12 repelling beads joined by 11 springs into a tree

Classical beads a to l move in three dimensions. Each of the springs ab, bc, cd, ck, de, ef, eg, eh, ei, ej, kl has the energy r²/2, and each of the 66 pairs of beads adds 1/r, r being their distance. Springs can cross. Enclose the lowest energy E₀.

Bounds are rounded outwards (lower ones down, upper ones up), the best c down, and energies in other dimensions up. Unless stated otherwise, gaps come from the printed bounds.

For any w > 0, 1/r ≥ m(w) − wr²/2 with m = (3/2)w^(1/3), and equality at w = 1/r³. Giving each pair a weight w leaves Σ m(w) plus a quadratic form in the positions, with the matrix Ω = L − L(w), where L is the springs' graph Laplacian and L(w) that of the weights. So Ω ⪰ 0 proves E₀ ≥ Σ m(w).

Equal weights. The degrees are 1, 2, 3, 2, 6, 1, 1, 1, 1, 1, 2, 1, and det(λ − L) = λ(λ − 1)⁴(λ² − 3λ + 1)(λ⁵ − 15λ⁴ + 75λ³ − 148λ² + 104λ − 12). Its lowest nonzero root, 0.1421, must cover the eigenvalue 12w of L(w), so w = 0.01184 (rounded down) and E₀ ≥ 22.56.

Paths. There are 11, 21, 11, 13, 10 pairs at graph distances D = 1, 2, 3, 4, 5. Try w = c/D³. By Cauchy–Schwarz a pair's r² is at most D times the sum of r² along a shortest path, so it loads each spring there by c/D², shared equally among such paths. The loads, divided by c, are
de: 1 + 6/4 + 7/9 + 12/16 + 10/25 = 4.4278
cd: 1 + 3/4 + 9/9 + 12/16 + 10/25 = 3.9
bc ck: 1 + 3/4 + 4/9 + 7/16 + 5/25 = 2.8319
ef eg eh ei ej: 1 + 5/4 + 1/9 + 2/16 + 2/25 = 2.5661
ab kl: 1 + 1/4 + 2/9 + 2/16 + 5/25 = 1.7972
Loads up to 1 keep Ω ⪰ 0, so c ≈ 0.2258. The unrounded c gives m ≈ 0.9135, 0.4567, 0.3045, 0.2284, 0.1827 and E₀ ≥ 27.78. Testing Ω directly allows c = 0.3226, for 31.29.

Free weights. E is convex in the Gram matrix of the beads, so its minimum in 11 dimensions is easy to find, and its unrounded distances give the best w, here rounded down.
pairs | D | r | w | m | r in 3D
ab kl | 1 | 1.185 | 0.6 | 1.2651 | 1.19
bc ck | 1 | 1.445 | 0.331 | 1.0376 | 1.45
cd | 1 | 1.721 | 0.196 | 0.8713 | 1.73
de | 1 | 1.916 | 0.142 | 0.7826 | 1.94
ef eg eh ei ej | 1 | 1.396 | 0.367 | 1.0739 | 1.38–1.46
ac cl | 2 | 2.630 | 0.0549 | 0.5701 | 2.63
bd dk | 2 | 2.870 | 0.0422 | 0.5222 | 2.88
bk | 2 | 2.219 | 0.0915 | 0.6759 | 2.21
ce | 2 | 3.637 | 0.0207 | 0.4119 | 3.67
df dg dh di dj | 2 | 2.710 | 0.0502 | 0.5533 | 2.53–3.40
fg fh fi fj gh gi gj hi hj ij | 2 | 2.089 | 0.109 | 0.7165 | 1.87–2.74
ad dl | 3 | 3.978 | 0.0158 | 0.3764 | 3.99
ak bl | 3 | 3.195 | 0.0306 | 0.4692 | 3.18
be ek | 3 | 4.696 | 0.00965 | 0.3194 | 4.73
cf cg ch ci cj | 3 | 4.295 | 0.0126 | 0.3490 | 4.09–5.13
ae el | 4 | 5.719 | 0.00534 | 0.2622 | 5.76
al | 4 | 3.968 | 0.016 | 0.3780 | 3.95
bf bg bh bi bj fk gk hk ik jk | 4 | 5.302 | 0.0067 | 0.2828 | 4.89–6.16
af ag ah ai aj fl gl hl il jl | 5 | 6.284 | 0.00403 | 0.2387 | 5.77–7.15
Ω has the diagonal 0.257, 0.862, 1.949, 1.295, 3.972, 0.113, 0.113, 0.113, 0.113, 0.113, 0.862, 0.257, and exact elimination finds only the positive pivots 0.257, 0.239, 0.515, 0.468, 2.65, 0.003, 0.003, 0.003, 0.002, 0.0008, 0.004. So E₀ ≥ 35.02. Weights of 14 digits (0.01 s) give 35.05, and with the best of 150 descents in 3D,
35.05 ≤ E₀ ≤ 35.32.

Relative to the upper bound, the gap is 36% with equal weights, 21% with paths, 11% with the best c and 0.76% with free weights. The relaxed optimum spans 6 dimensions (numerically), with Σx² = 72.4, 10.3, 2.18, 2.18, 2.18, 2.18 along its principal axes. The trial has Σx² = 74.7, 14.0, 3.78. Of the gap, from unrounded values, 0.1% is the quadratic form Ω, and the tangents lose 99.9%, led by the rows of fg (63.7%), df (15.7%) and bf (7.9%). The best energies found in 1D (43.16) and in 2D (36.06) obey the same bound.